Temple and Schur bounds for Ni₂Cu₂ as a butterfly

Sites 1, 2 are Ni²⁺ (s = 1); sites 3, 4 are Cu²⁺ (s = 1/2). H = Σ J Sᵢ·Sⱼ over 5 bonds (model values, cm⁻¹):
J = 60 on 1–3, 2–4
J = 20 on 1–4, 2–3
J = −3 on 1–2
Bound E(S), the lowest energy of total spin S, and find the ground state's spin.

Bounds are rounded outwards (lower ones down, upper ones up), and the squared elements w and the terms of Schur's sum are rounded up. Errors and differences come from the printed numbers.

With S(…) summing spins, H is H₀ = 60 S₁·S₃ + 60 S₂·S₄ plus V = −3 S₁·S₂ + 20 S₁·S₄ + 20 S₂·S₃. If S(1,3) and S(2,4) have spins a and b, H₀ has Kambe's levels ε = 30 a(a+1) + 30 b(b+1) − 165. Piece by piece,
  −3 S₁·S₂ ≥ −3×1×1 = −3
  20 S₁·S₄ ≥ −20×(1/2)×(1 + 1) = −20
  20 S₂·S₃ ≥ −20×(1/2)×(1 + 1) = −20
So V ≥ −3 − 20 − 20 = −43.

By Weyl, a sector's nth level is at least its nth ε − 43; ρ is this bound for n = 2. Its first Kambe state has ⟨H⟩ = η ≥ E, where each bond of V adds J × projection factors × the dot product of the groups it joins. V's squared elements w to other states follow from 6j symbols, and only nonzero ones are listed. Temple gives E ≥ η − Σw/(ρ − η) if η < ρ. The Schur complement gives E ≥ L if L < ρ and Σ w/(ε − 43 − L) ≤ η − L.

S = 1, 4 multiplets: (a, b) = (1/2, 1/2) at ε = −120, (1/2, 3/2) at −30, (3/2, 1/2) at −30, (3/2, 3/2) at 60.
  η = −120 − 3×(4/3)×(4/3)×(1/4) + 20×(4/3)×(−1/3)×(1/4) + 20×(4/3)×(−1/3)×(1/4) = −1132/9, between −125.7778 and −125.7777, and ρ = −73.
  To (1/2, 3/2) at −30: w = (−4×3 − 4×20 − 20)²×2/81 < 309.73
  To (3/2, 1/2) at −30: w = (−4×3 − 20 − 4×20)²×2/81 < 309.73
  To (3/2, 3/2) at 60: w = (−3 − 20 − 20)²×10/81 < 228.28
  Temple: E ≥ −125.7778 − 847.74/52.7777 ≥ −141.85.
  Schur: L = −136.95 works, as 309.73/63.95 + 309.73/63.95 + 228.28/153.95 ≤ 4.8434 + 4.8434 + 1.4829 = 11.1697 ≤ 11.1722.

S = 0, 2 multiplets: (a, b) = (1/2, 1/2) at ε = −120, (3/2, 3/2) at 60.
  η = −120 − 3×(4/3)×(4/3)×(−3/4) + 20×(4/3)×(−1/3)×(−3/4) + 20×(4/3)×(−1/3)×(−3/4) = −308/3, between −102.667 and −102.666, and ρ = 17.
  To (3/2, 3/2) at 60: w = (−3 − 20 − 20)²×2/9 < 410.9
  Temple: E ≥ −102.667 − 410.9/119.666 ≥ −106.11.
  Schur: L = −106.01 works, as 410.9/123.01 ≤ 3.341 ≤ 3.343.

Diagonalization certifies −133.360 ≤ E(1) ≤ −133.359. Errors from that upper end, relative to η − E ≈ −125.7777 + 133.359 = 7.5813, with Schur and Ritz keeping the lowest Kambe states exactly:
  Weyl: ≥ −163 (391%)
  Temple: ≥ −141.85 (112%)
  1 state: ≥ −136.95 (47%), ≤ −125.7777 (100%)
  3 states: ≥ −133.60 (3.2%), ≤ −131.71 (22%)
Second-order perturbation theory, −125.7777 − 309.73/90 − 309.73/90 − 228.28/180 ≈ −133.93, is too low by 7.5% of η − E.

For other spins Weyl gives E(2) ≥ −73 from (1/2, 3/2), E(3) ≥ 17 from (3/2, 3/2). So S = 1 is lowest, by between −106.01 + 133.359 = 27.349 and −102.666 + 133.36 = 30.694 cm⁻¹.